Consistent marginals for a spin-(2, ½, 1, 1) Heisenberg strip with four sites, one triangle, one square and one pendant spin per cell

Each cell n ∈ ℤ has spins aₙ, bₙ, cₙ and dₙ of lengths 2, ½, 1 and 1 (ħ = 1), and

H = Σₙ [0.25 (aₙ·bₙ + bₙ·aₙ₊₁) + aₙ·cₙ + cₙ·aₙ₊₁ + bₙ·bₙ₊₁ + cₙ·dₙ].

Bound the ground-state energy per cell, e, by requiring a cluster's density matrix to look translation invariant.

Gaps and percentages come from the printed, rounded numbers.

On the consecutive sites a₁, b₁, c₁, d₁, a₂, b₂ (written a₁…b₂), sharing each term equally among its copies gives

K = (1/8) (a₁·b₁ + a₂·b₂) + (1/4) b₁·a₂ + a₁·c₁ + c₁·a₂ + b₁·b₂ + c₁·d₁,

whose translates add up to H. The lowest sectors of K begin at −5.373 for total spin 2 (33 multiplets), −6.371 for 3 (31) and −6.82901 for 4 (23). So e ≥ −6.8291 (bounds are verified and rounded outwards). Averaged over translations, the true state has the same reduced density matrix (marginal) on a₁b₁ and a₂b₂, and minimizing ⟨K⟩ under that condition raises the bound to −6.75. To see what matters, each row below requires one more operator to have the same mean on all its copies in the cluster. Each was picked for its gain and simplicity, from up to 13 tried at that step.

operator | copies' means in the previous optimal density matrix | e ≥ | part of the full gain so far
aₙ·bₙ | −0.58, 0.57 | −6.75 | 100%

The multipliers of these conditions add terms that cancel between translates. Rounded, they give the certificate

K′ = 0.25 a₂·b₂ + 0.25 b₁·a₂ + a₁·c₁ + c₁·a₂ + b₁·b₂ + c₁·d₁.

The lowest sectors of K′ begin at −5.413 for total spin 2, −6.397 for 3 and −6.75 for 4. So e ≥ −6.75.

Matrix-product states of bond dimension χ give e ≤ −6.222 (χ = 2), −6.360 (χ = 4), −6.423 (χ = 8), −6.435 (χ = 16) and −6.437 (χ = 32). The best product state found has −5.375, so the correlation energy is about 1.062. The table's three lower bounds impose no condition, equal means for the terms of H, and equal marginals. The gap from the third to −6.437 is given relative to the correlation energy.

best cluster tried of each length | states | no condition | terms of H | marginals | gap | time
a₁…b₂ | 900 | −6.8291 | −6.75 | −6.75 | 29% | 0.8 s
d₁…b₃ | 2700 | −6.8291 | −6.75001 | −6.728 | 27% | 1 s
a₁…d₂ | 8100 | −7.006 | −6.748 | −6.726 | 27% | 7 s

Hence −6.726 ≤ e ≤ −6.437. The lower bound comes from the marginals on a₁…d₂, by a separate certificate that is not printed. On a₁…d₂, operators outside H close 7% of the gap left at −6.748.

uncertified mean | optimum on 6 spins | on 8 | trial state
aₙ·bₙ | 0.000 | 0.000 | −0.353
bₙ·aₙ₊₁ | 0.000 | 0.000 | −0.353
aₙ·cₙ | −2.400 | −2.389 | −2.339
cₙ·aₙ₊₁ | −2.400 | −2.383 | −2.340
bₙ·bₙ₊₁ | −0.750 | −0.750 | −0.351
cₙ·dₙ | −1.200 | −1.203 | −1.231

The optimum has entropy 3.17 bits on a₁…b₂ but 3.32 on a₁b₁, a drop that no translation-invariant state can have. On a₁…d₂ the drop is 0.78 bits.

With coefficient g on O = aₙ·cₙ + cₙ·aₙ₊₁ + bₙ·bₙ₊₁ + cₙ·dₙ, equal marginals within a₁…d₂ and freshly optimized trial states with χ ≤ 16 give:

g | e ≥ | e ≤ | product state | gap | ⟨O⟩ at the optimum | in the trial state
0.25 | −2.046 | −2.015 | −1.688 | 9.5% | −5.707 | −5.629
0.5 | −3.476 | −3.424 | −2.875 | 9.5% | −5.747 | −5.645
1 | −6.726 | −6.435 | −5.375 | 27% | −6.725 | −6.259
1.5 | −10.088 | −9.584 | −7.958 | 31% | −6.725 | −6.322
2 | −13.451 | −12.750 | −10.562 | 32% | −6.725 | −6.339